Temple and Schur bounds for Fe₄ as a triangle with a dangling site

All 4 sites are Fe³⁺ (s = 5/2). H = Σ J Sᵢ·Sⱼ over 4 bonds (model values, cm⁻¹):
J = 50 on 3–4
J = 40 on 1–2, 1–3, 2–3
Bound E(S), the lowest energy of total spin S, and find the ground state's spin.

Bounds are rounded outwards (lower ones down, upper ones up), and the squared elements w and the terms of Schur's sum are rounded up. Errors and differences come from the printed numbers.

With S(…) summing spins, H is H₀ = 40 S₁·S₂ + 40 S(1,2,4)·S₃ plus V = 10 S₃·S₄. If S(1,2) and S(1,2,4) have spins a and b, H₀ has Kambe's levels ε = 20 a(a+1) − 20 b(b+1) + 20 S(S+1) − 525. Also 10 S₃·S₄ ≥ −10×(5/2)×(5/2 + 1) = −87.5.

By Weyl, a sector's nth level is at least its nth ε − 87.5; ρ is this bound for n = 2. Its first Kambe state has ⟨H⟩ = η ≥ E, where each bond of V adds J × projection factors × the dot product of the groups it joins. V's squared elements w to other states follow from 6j symbols, and only nonzero ones are listed. Temple gives E ≥ η − Σw/(ρ − η) if η < ρ. The Schur complement gives E ≥ L if L < ρ and Σ w/(ε − 87.5 − L) ≤ η − L.

S = 2, 21 multiplets: (a, b) = (2, 9/2) at ε = −780, (1, 7/2) at −680, (3, 9/2) at −660, (2, 7/2) at −600, …
  η = −780 + 10×(5/9)×(−55/4) = −15415/18, between −856.38889 and −856.38888, and ρ = −767.5.
  To (2, 7/2) at −600: w = 10²×125/81 < 154.33
  Temple: E ≥ −856.38889 − 154.33/88.88888 ≥ −858.126.
  Schur: L = −857.298 works, as 154.33/169.798 ≤ 0.90891 ≤ 0.90911.

S = 1, 15 multiplets: (a, b) = (1, 7/2) at ε = −760, (2, 7/2) at −680, (0, 5/2) at −660, (1, 5/2) at −620, …
  η = −760 + 10×(5/7)×(−45/4) = −11765/14, between −840.3572 and −840.3571, and ρ = −767.5.
  To (1, 5/2) at −620: w = 10²×100/147 < 68.03
  Temple: E ≥ −840.3572 − 68.03/72.8571 ≥ −841.291.
  Schur: L = −840.868 works, as 68.03/133.368 ≤ 0.5101 ≤ 0.5108.

S = 3, 24 multiplets: (a, b) = (3, 11/2) at ε = −760, (2, 9/2) at −660, (4, 11/2) at −600, (1, 7/2) at −560, …
  η = −760 + 10×(5/11)×(−65/4) = −18345/22, between −833.8637 and −833.8636, and ρ = −747.5.
  To (3, 9/2) at −540: w = 10²×270/121 < 223.2
  Temple: E ≥ −833.8637 − 223.2/86.3636 ≥ −836.449.
  Schur: L = −834.94 works, as 223.2/207.44 ≤ 1.076 ≤ 1.0763.

Diagonalization certifies −857.15497 ≤ E(2) ≤ −857.15496. Errors from that upper end, relative to η − E ≈ −856.38888 + 857.15496 = 0.76608, with Schur and Ritz keeping the lowest Kambe states exactly:
  Weyl: ≥ −867.5 (1350%)
  Temple: ≥ −858.126 (127%)
  1 to 3 states: ≥ −857.298 (19%), ≤ −856.38888 (100%)
  5 states: ≥ −857.15579 (0.11%), ≤ −857.1497 (0.69%)
  9 states: ≥ −857.15498 (<0.01%), ≤ −857.15494 (<0.01%)
Second-order perturbation theory, −856.38888 − 154.33/180 ≈ −857.246, is too low by 12% of η − E.

For other spins Weyl gives E(0) ≥ −787.5 from (0, 5/2), E(4) ≥ −787.5 from (4, 13/2), E(5) ≥ −687.5 from (5, 15/2), and no less for the rest. So S = 2 is lowest, by between −840.868 + 857.15496 = 16.28696 and −840.3571 + 857.15497 = 16.79787 cm⁻¹.